A particle on a graph of six sites and six bonds with four leads

A particle hops with amplitude −1 along the bonds 1–2, 2–3, 3–4, 3–5, 4–5, 5–6, and along semi-infinite chains: one at site 1, one at site 2, one at site 5 and one at site 6. The graph's sites have energies ε, and the chains' sites 0. Is the bottom of the spectrum, E₀, a bound state below the band edge −2?
  (a) ε = (0, 0, 0, 0, 0, 0)
  (b) ε = (−1, 1, 0, −1, 0, 0)
  (c) ε = (0, 0, −1, 0, 1, 0)
  (d) ε = (2, 1, 1, 1, 0, 1)

Bounds are rounded outwards (lower ones down, upper ones up). Percentages come from the rounded numbers as printed.

(a) No hopping is positive, so for any positive ψ, H minus the ratios Hψ/ψ is a sum of squares. The least ratio is therefore a lower bound, even if ψ is not normalizable. Let ψ change by a factor x with each step out along a chain, where the ratio is then −x − 1/x. With x = 1/2 and ψ = (6, 11, 17, 14, 19, 9), Hψ on the graph is
  −11 − 3 = −14, −6 − 17 − 11/2 = −57/2, −11 − 14 − 19 = −44, −17 − 19 = −36, −17 − 14 − 9 − 19/2 = −99/2, −19 − 9/2 = −47/2
The least ratio is −47/18 there and −5/2 outside, so E₀ ≥ −47/18 ≥ −2.6112.

For an upper bound, take x = 1/2 and ψ = (2, 4, 7, 6, 8, 4). A chain at site i has the amplitudes ψᵢx, ψᵢx², …, which add ψᵢ²x²/(1 − x²) to the squared norm and −2ψᵢ²x/(1 − x²) to the energy. Over the chains Σψᵢ² = 100, so ⟨H⟩ = [−2(8 + 28 + 42 + 56 + 48 + 32) − 100·(4/3)]/[185 + 100·(1/3)] = −1684/655 ≤ −2.5709. As that is below −2, the particle binds.

Hence −2.6112 ≤ E₀ ≤ −2.5709, a gap of 7.1% of the trial state's binding energy (2.5709 − 2 = 0.5709). Numerically (uncertified) E₀ ≈ −2.5732, so the lower bound has 94% of the slack.

(b) With x = 3/7 and ψ = (7, 9, 23, 28, 27, 12), Hψ is
  −7 − 9 − 3 = −19, 9 − 7 − 23 − 27/7 = −174/7, −9 − 28 − 27 = −64, −28 − 23 − 27 = −78, −23 − 28 − 12 − 81/7 = −522/7, −27 − 36/7 = −225/7
The least ratio is −39/14 there and −58/21 outside, so E₀ ≥ −39/14 ≥ −2.7858.

For an upper bound, take x = 3/7 and ψ = (2, 2, 6, 7, 7, 3). Over the chains Σψᵢ² = 66, so ⟨H⟩ = [−2(4 + 12 + 42 + 42 + 49 + 21) − 4 + 4 − 49 − 66·(21/20)]/[151 + 66·(9/40)] = −9166/3317 ≤ −2.7633. As that is below −2, the particle binds.

Hence −2.7858 ≤ E₀ ≤ −2.7633, a gap of 2.9% of the trial state's binding energy (2.7633 − 2 = 0.7633). Numerically E₀ ≈ −2.7683, so the lower bound has 78% of the slack.

(c) With x = 4/9 and ψ = (7, 16, 29, 17, 17, 8), Hψ is
  −16 − 28/9 = −172/9, −7 − 29 − 64/9 = −388/9, −29 − 16 − 17 − 17 = −79, −29 − 17 = −46, 17 − 29 − 17 − 8 − 68/9 = −401/9, −17 − 32/9 = −185/9
The least ratio is −172/63 there and −97/36 outside, so E₀ ≥ −172/63 ≥ −2.7302.

For an upper bound, take x = 4/9 and ψ = (2, 4, 7, 4, 4, 2). Over the chains Σψᵢ² = 40, so ⟨H⟩ = [−2(8 + 28 + 28 + 28 + 16 + 8) − 49 + 16 − 40·(72/65)]/[105 + 40·(16/65)] = −4021/1493 ≤ −2.6932. As that is below −2, the particle binds.

Hence −2.7302 ≤ E₀ ≤ −2.6932, a gap of 5.3% of the trial state's binding energy (2.6932 − 2 = 0.6932). Numerically E₀ ≈ −2.6957, so the lower bound has 93% of the slack.

(d) With x = 2/3 and ψ = (2, 4, 7, 6, 12, 5), Hψ is
  4 − 4 − 4/3 = −4/3, 4 − 2 − 7 − 8/3 = −23/3, 7 − 4 − 6 − 12 = −15, 6 − 7 − 12 = −13, −7 − 6 − 5 − 8 = −26, 5 − 12 − 10/3 = −31/3
The least ratio is −13/6 there and −13/6 outside, so E₀ ≥ −13/6 ≥ −2.1667.

For an upper bound, take x = 2/3 and ψ = (1, 2, 4, 4, 8, 3). Over the chains Σψᵢ² = 78, so ⟨H⟩ = [−2(2 + 8 + 16 + 32 + 32 + 24) + 2 + 4 + 16 + 16 + 9 − 78·(12/5)]/[110 + 78·(4/5)] = −1841/862 ≤ −2.1357. As that is below −2, the particle binds.

Hence −2.1667 ≤ E₀ ≤ −2.1357, a gap of 23% of the trial state's binding energy (2.1357 − 2 = 0.1357). Numerically E₀ ≈ −2.1444, so the lower bound has 72% of the slack.